Bottom of the lowest band, from local energies, in a hexagonal lattice with space group P6/mmm

A particle in the infinite continuum has H = −∇² + V, where

V = −2 C₁
C₁ = [cos x + cos y + cos(x − y)] cos z

The coordinates are the phases bᵢ·r of the cell's reciprocal basis, so ∇² = ∂x² + ∂x∂y + ∂y² + 0.5∂z², with energies in units of ħ²b₁²/2m. Reciprocal vectors G = (h, j, l) have integer entries, and |G|² = h² + hj + j² + 0.5l². Bound the least energy E₀, which is measured from V's mean.

Bounds are rounded outwards (lower ones down, upper ones up). Percentages come from the printed numbers.

Term by term, V ≥ v = −(2×3) = −6. To improve on E₀ ≥ −6, write H = (∇ + ∇S)†·(∇ + ∇S) + ε, with S real and periodic. Here ε = V + ∇²S − |∇S|² is the local energy of exp(−S). The first term is nonnegative and annihilates exp(−S), so min ε ≤ E₀ ≤ max ε (Barta).

Build S from C₁. Each symmetrized wave C below has −∇²C = tC, so its coefficient in ∇Cᵢ·∇Cⱼ is that in CᵢCⱼ times (tᵢ + tⱼ − t)/2.

wave | t | size at most
C₁ | 1.5 | 3
C₂ = cos x + cos y + cos(x − y) | 1 | 3
C₃ = cos 2z | 2 | 1
C₄ = cos(2x − y) + cos(x − 2y) + cos(x + y) | 3 | 3
C₅ = [cos x + cos y + cos(x − y)] cos 2z | 3 | 3
C₆ = cos 2x + cos 2y + cos(2x − 2y) | 4 | 3
C₇ = [cos(2x − y) + cos(x − 2y) + cos(x + y)] cos 2z | 5 | 3
C₈ = [cos 2x + cos 2y + cos(2x − 2y)] cos 2z | 6 | 3

C₁² = 3/4 + (1/2) C₂ + (3/4) C₃ + (1/2) C₄ + (1/2) C₅ + (1/4) C₆ + (1/2) C₇ + (1/4) C₈, so |∇C₁|² = 9/8 + (1/2) C₂ + (3/8) C₃ − (1/8) C₆ − (1/2) C₇ − (3/8) C₈

For S = s₁C₁, ε has mean −1.125 s₁², and its terms include C₁ times −2 − 1.5 s₁.

The coefficient −4/3 would make ∇²S cancel V. Tuned for a term-by-term estimate, S = −0.38 C₁ gives
ε = −0.16245 − 1.43 C₁ − 0.0722 C₂ − 0.05415 C₃ + 0.01805 C₆ + 0.0722 C₇ + 0.05415 C₈.
The waves add up to at most 4.994 in size, so E₀ ≥ −5.16.

Tuned for the true minimum, S = −0.68 C₁ gives
ε = −0.5202 − 0.98 C₁ − 0.2312 C₂ − 0.1734 C₃ + 0.0578 C₆ + 0.2312 C₇ + 0.1734 C₈.
Subdivision proves −3.12 ≤ ε ≤ 3.0 everywhere.

Since min ε is concave in S, it can be maximized numerically, and then proved by subdivision. The listed waves join S in order of their terms' sizes in the last ε above. The shortfall is measured from the upper end of −2.633 ≤ E₀ ≤ −2.632, which Ritz's method and a Schur complement give in 895 fully symmetric functions (the ground state is positive, so it has that symmetry).

waves in S | rounded coefficient of C₁ | E₀ ≥ | relative shortfall | time
C₁ | −0.68 | −3.120 | 19% | 54 ms
+ C₂, C₇ | −0.93 | −2.837 | 7.8% | 1.3 s
+ C₃, C₆, C₈ | −0.85 | −2.750 | 4.5% | 0.6 s
+ C₄, C₅ | −0.86 | −2.741 | 4.1% | 0.5 s

Add one wave to C₁ and optimize again, for six of the seven others. C₂ with a rounded coefficient of −0.026 gives E₀ ≥ −3.050 (removing 14% of the shortfall), C₃ with 0.023 gives −3.069 (10%), C₄ with −0.0080 gives −3.059 (13%), C₆ with −0.0058 gives −3.063 (12%), C₇ with 0.065 gives −2.838 (58%) and C₈ with 0.042 gives −2.804 (65%).

Second-order perturbation theory gives −2²×(3/4)/1.5 ≈ −2.000, which is provably too high, by about 24% of |E₀|.